Moment hierarchy for the transverse-field Ising ferromagnet on an eight-coordinated hexagonal net, J = (−1, −1), h = 5

Spins 1/2 with Pauli matrices X, Y, Z sit on an infinite eight-coordinated hexagonal net. Its 3D cell has three sites (A1 to A3), and A2(1,1,0) is A2 shifted by (1,1,0) cells. Each cell's twelve bonds form two symmetry classes:
class 1, J₁ = −1: A1–A2, A1–A2(1,1,0), A1–A3, A1–A3(1,0,0), A2–A3(0,0,−1), A2–A3(0,−1,−1) (making a connected net)
class 2, J₂ = −1: A1–A2(1,0,0), A1–A2(0,1,0), A1–A3(0,−1,0), A1–A3(1,1,0), A2–A3(1,0,−1), A2–A3(−1,−1,−1) (making separate nets)
H = Σ J ZᵢZⱼ − h Σ Xᵢ counts each bond once, with h = 5. Bound the ground-state energy per site, e.

Bounds and proved ranges are rounded outwards (lower ends down, upper ends up). Gaps and percentages come from the printed numbers.

Let z₁, z₂ be the means of ⟨ZZ⟩ over each class and x that of ⟨X⟩ over the sites. Then e = −2z₁ − 2z₂ − 5x. Squares give a first bound. Products are symmetrized, so that anticommuting strings cancel, and a string outside H is bounded by ±1.
Call A1 site 0 and A2, A3, A3(1,0,0), A2(1,1,0), A2(1,0,0), A2(0,1,0), A3(0,−1,0), A3(1,1,0) sites 1 to 8, with T₁ = Z₀Z₁+Z₀Z₂+Z₀Z₃+Z₀Z₄, T₂ = Z₀Z₅+Z₀Z₆+Z₀Z₇+Z₀Z₈ and T₃ = X₀. For V = −1.3 + 0.1 T₁ + 0.1 T₂ + T₃,
  0 ≤ V² = 1.69 − 0.26 T₁ − 0.26 T₂ − 2.6 T₃ + 0.01 T₁² + 0.02 T₁T₂ + 0.2 T₁T₃ + 0.01 T₂² + 0.2 T₂T₃ + T₃².
On average T₁ = 4z₁, T₂ = 4z₂, T₃ = x, T₁² ≤ 16, T₁T₂ ≤ 16, T₁T₃ = 0, T₂² ≤ 16, T₂T₃ = 0 and T₃² = 1, so −1.04 z₁ − 1.04 z₂ − 2.6 x ≥ −3.33.
Multiplying by 25/13 gives e ≥ −6.4039.

Any state bounds e from above. These repeat a unit along the given cell vectors, perhaps with commuting or disjoint gates on top, so that interval arithmetic can evaluate them on the infinite lattice.
optimized unit | repeated by | e ≤
three unentangled spins | (1,0,0) (0,1,0) (0,0,1) | −5.5625 + 10⁻⁶
three spins with 12 commuting gates exp(−iθSᶻSᶻ), one a bond, in local axes | (1,0,0) (0,1,0) (0,0,1) | −5.5844
one 15-site cluster | (1,2,0) (1,0,1) (1,−1,−1) | −5.5729
one 15-site cluster joined by three 4-site and one 3-site gate | (1,2,0) (1,0,1) (1,−1,−1) | −5.5780

The matrix ⟨P†Q⟩ over any list of operators is positive semidefinite in every state. A ground state averaged over symmetries keeps its energy, so entries can be equated under translations and 12 point operations, and many vanish or coincide by spin symmetries and time reversal. Optimizing over the remaining entries, or moments, is a semidefinite program, whose dual certificate is verified in interval arithmetic. The list is centred on A1, with 1 included, and reach is the sum of an operator's sites' distances from the centre, in bonds. For example, with A1, A2, A2(1,0,0), A3 as sites 0 to 3, the matrix's real part includes
P \ Q | Z₀ | Z₁ | Z₂ | Z₃ | iY₀
Z₀ | 1 | z₁ | z₂ | z₁ | x
Z₁ | z₁ | 1 | ⟨Z₁Z₂⟩ | ⟨Z₁Z₃⟩ | 0
Z₂ | z₂ | ⟨Z₁Z₂⟩ | 1 | ⟨Z₂Z₃⟩ | 0
Z₃ | z₁ | ⟨Z₁Z₃⟩ | ⟨Z₂Z₃⟩ | 1 | 0
iY₀ | x | 0 | 0 | 0 | 1

rung | operators added (how many) | moments | e ≥ | relative gap to −5.5844 | uncertified z₁, z₂, x | seconds
1 | X, Y, Z to reach 1 (27); H's own bond strings to reach 1 (8) | 42 | −5.7411 | 2.8% | 0.58, 0.58, 0.69 | <0.1
2 | X, Y, Z to reach 2 (117); H's own bond strings to reach 3 (64) | 513 | −5.6411 | 1.0% | 0.59, 0.59, 0.66 | 0.3
3 | other Pauli strings on bonds to reach 1 (64) | 1013 | −5.6127 | 0.51% | 0.58, 0.58, 0.66 | 0.9
4 | X, Y, Z to reach 3 (351); H's own bond strings to reach 5 (248) | 3707 | −5.6008 | 0.29% | 0.59, 0.59, 0.65 | 32

Starting from rung 3's −5.6127, each group of operators is either dropped or extended by one shell, and the extensions' gains were used to choose rung 4:
operators | e ≥ if dropped | next reach (how many) | moments | e ≥ if extended
X, Y, Z | −5.6949 | 3 (351) | 2131 | −5.6010
H's own bond strings | −5.6128 | 5 (248) | 2481 | −5.6124
other Pauli strings on bonds | −5.6411 | not run | – | –
Dropping X, Y, Z costs most, 0.0822 or 290% of that rung's gap. Of the extensions that were run, that of X, Y, Z gains most, 0.0117 or 41% of that rung's gap.

Rung 4 raises the −6.4039 worked out above to −5.6008, with a separate certificate that isn't printed. So −5.6008 ≤ e ≤ −5.5844, which is 0.0219 to 0.0383 below the unentangled state's −5.5625. Quantum Monte Carlo on 1152 sites at temperature 1/10 gives an uncertified −5.5867 ± 0.0014. Minimizing and maximizing a mean under rung 3 and e ≤ −5.5844 bounds it too.
symmetry-averaged mean | rung 4, uncertified | best trial state | proved range
z₁ | 0.588 | 0.593 | 0.464 to 0.687
z₂ | 0.586 | 0.593 | 0.462 to 0.686
x | 0.651 | 0.643 | 0.568 to 0.745
ZZ on A1–A1(1,0,0) (2 steps) | 0.574 | not run | 0.439 to 0.683
ZZ on A1–A1(0,1,0) (2 steps) | 0.576 | not run | 0.439 to 0.686
ZZ on A1–A2(−1,0,0) (3 steps) | 0.569 | not run | 0.431 to 0.683
ZZ on A1–A1(0,0,1) (3 steps) | 0.571 | not run | not run

At other values of h, rung 3 and a state with commuting gates, its repeating unit and angles chosen afresh for each row, give these bounds, beside the rung's uncertified means:
h | e ≥ | e ≤ | relative gap | z₁ | z₂ | x | ZZ on A1–A1(1,0,0)
2 | −4.2523 | −4.2505 | 0.042% | 0.94 | 0.94 | 0.25 | 0.94
3 | −4.5726 | −4.5653 | 0.16% | 0.85 | 0.85 | 0.39 | 0.85
4 | −5.0248 | −5.0089 | 0.32% | 0.74 | 0.74 | 0.52 | 0.73
6 | −6.3380 | −6.2960 | 0.67% | 0.39 | 0.39 | 0.79 | 0.37
7 | −7.1971 | −7.1492 | 0.67% | 0.19 | 0.19 | 0.92 | 0.15
9 | −9.1232 | −9.1092 | 0.15% | 0.07 | 0.07 | 0.98 | 0.03